Ground-state bootstrap of two planar rotors with nematic coupling

The angles φⱼ have period 2π, and nⱼ = −i ∂/∂φⱼ has no cut-off. H = n₁² + n₂² + V, with
  V = −2 cos φ₁ − 2 cos φ₂ + 0.25 cos(φ₁ − φ₂) − 0.5 cos(2φ₁ − 2φ₂).
Bound the ground energy E₀ on both sides.

Bounds, including derived ones, are rounded outwards (lower ones down, upper ones up). Gaps and growth factors come from the printed numbers.

The ground state is invariant under (φ₁, φ₂) → (−φ₁, −φ₂) and (φ₁, φ₂) → (φ₂, φ₁). For an angle θ, write i[H, θ] = 2κm with [θ, m] = i, and V′ = i[m, V]. The stationarity of m sin tθ is the recursion 2κt⟨m cos tθ m⟩ = ⟨V′ sin tθ⟩ − ½κt³⟨cos tθ⟩. For instance, at t = 1:
  θ = 2φ₁ − 2φ₂: κ = 8, m = 0.25n₁ − 0.25n₂, V′ = 0.5 sin φ₁ − 0.5 sin φ₂ − 0.125 sin(φ₁ − φ₂) + 0.5 sin(2φ₁ − 2φ₂)
    ⟨m cos θ m⟩ = (4 − ⟨cos(φ₁ − φ₂)⟩ + 4⟨cos(2φ₁ − φ₂)⟩ + 4⟨cos(φ₁ − 2φ₂)⟩ − 64⟨cos(2φ₁ − 2φ₂)⟩ − 4⟨cos(3φ₁ − 2φ₂)⟩ − 4⟨cos(2φ₁ − 3φ₂)⟩ + ⟨cos(3φ₁ − 3φ₂)⟩ − 4⟨cos(4φ₁ − 4φ₂)⟩)/256
  θ = φ₁: κ = 1, m = n₁, V′ = 2 sin φ₁ − 0.25 sin(φ₁ − φ₂) + sin(2φ₁ − 2φ₂)
    ⟨m cos θ m⟩ = (8 − 4⟨cos φ₁⟩ − ⟨cos φ₂⟩ − 8⟨cos 2φ₁⟩ + ⟨cos(2φ₁ − φ₂)⟩ + 4⟨cos(φ₁ − 2φ₂)⟩ − 4⟨cos(3φ₁ − 2φ₂)⟩)/16
  θ = φ₁ − φ₂: κ = 2, m = 0.5n₁ − 0.5n₂, V′ = sin φ₁ − sin φ₂ − 0.25 sin(φ₁ − φ₂) + sin(2φ₁ − 2φ₂)
    ⟨m cos θ m⟩ = (−1 + 4⟨cos φ₁⟩ + 4⟨cos φ₂⟩ − 4⟨cos(φ₁ − φ₂)⟩ − 4⟨cos(2φ₁ − φ₂)⟩ − 4⟨cos(φ₁ − 2φ₂)⟩ + ⟨cos(2φ₁ − 2φ₂)⟩ − 4⟨cos(3φ₁ − 3φ₂)⟩)/32

For a real periodic F, H is the local energy ε = (H exp F)/exp F plus a positive form in the operators ∂ⱼ − ∂ⱼF. Take
  F = 0.87 cos φ₁ + 0.87 cos φ₂ + 0.03 cos(φ₁ − φ₂) + 0.04 cos(2φ₁ − 2φ₂)
  ∂₁F = −0.87 sin φ₁ − 0.03 sin(φ₁ − φ₂) − 0.08 sin(2φ₁ − 2φ₂)
  ∂₂F = −0.87 sin φ₂ + 0.03 sin(φ₁ − φ₂) + 0.08 sin(2φ₁ − 2φ₂)
  ε = −0.7642 − 1.1561 cos φ₁ − 1.1561 cos φ₂ + 0.37845 cos 2φ₁ + 0.3052 cos(φ₁ − φ₂) + 0.37845 cos 2φ₂ − 0.0435 cos(2φ₁ − φ₂) − 0.0435 cos(φ₁ − 2φ₂) − 0.1791 cos(2φ₁ − 2φ₂) + 0.0696 cos(3φ₁ − 2φ₂) + 0.0696 cos(2φ₁ − 3φ₂) + 0.0048 cos(3φ₁ − 3φ₂) + 0.0064 cos(4φ₁ − 4φ₂)
A sum of squares proves ε ≥ −2.28, so E₀ ≥ −2.28.

At level L, an operator O combines products of up to L of V's exponentials, and of up to L − 1 with one nⱼ. Every state has ⟨O†O⟩ ≥ 0, and the ground state is stationary and has ⟨O†[H, O]⟩ ≥ 0 too. The least and greatest ⟨H⟩ that they allow bound E₀, by exactly checked semidefinite duals. The gap is from the lower bound to the best trial energy, relative to the energy gained from V, −E₀ ≈ 2.06.

L | operators | lower, from ⟨O†O⟩ alone | lower | upper | gap | seconds
1 | 11 | −2.25 | −2.21 | none | 0.071 | 0.1
2 | 45 | −2.075 | −2.0660 | −1.68 | 0.0014 | 0.4
3 | 109 | −2.0653 | −2.0630319 | −1.994 | 1.4×10⁻⁶ | 4

Trial states give E₀ ≤ −2.0548 (a product state) and E₀ ≤ −2.0630290 (all |nⱼ| ≤ 15). With constraints left out at level 2:

restriction | lower | distance from the best trial energy grows by
no exponential multiplies an nⱼ | −2.093 | ×10
only multiples of one term's angle | −2.0695 | ×2.2
⟨O†[H, O]⟩ ≥ 0 only at level 1, stationarity kept | −2.074 | ×3.7
no new operator uses 2φ₁ − 2φ₂ | −2.0684 | ×1.8
no new operator uses φ₁ − φ₂ | −2.0677 | ×1.6

The constraints bound other means too. The last two columns are uncertified.

mean of | certified at level 2, with ⟨H⟩ ≤ the trial energy | an optimum of ⟨O†O⟩ ≥ 0 at level 1 | product state
cos(2φ₁ − 2φ₂) | [0.1480, 0.1510] | 0.088 | 0.11
cos(φ₁ − φ₂) | [0.564, 0.582] | 0.54 | 0.56
cos φ₁ | [0.743, 0.755] | 0.75 | 0.75
n₁² | [0.422, 0.443] | 0.33 | 0.43
n₁n₂ | [−0.0131, −0.0088] | 0.011 | 0 within 10⁻⁴

The mean of 0.25 cos(φ₁ − φ₂) is provably positive, so that term is frustrated. O = −sin φ₁ − sin φ₂ has zero mean, ⟨O[H, O]⟩ ≤ 1.334 and ⟨O²⟩ ≥ 0.682, so E₁ − E₀ ≤ 1.957 (diagonalization gives 1.768). Second-order perturbation theory gives −4.03, which is provably too low. The harmonic approximation min V + ½Σω, with min V ≈ −4.25 and ω ≈ 2, 3.32, gives −1.59, which is provably too high.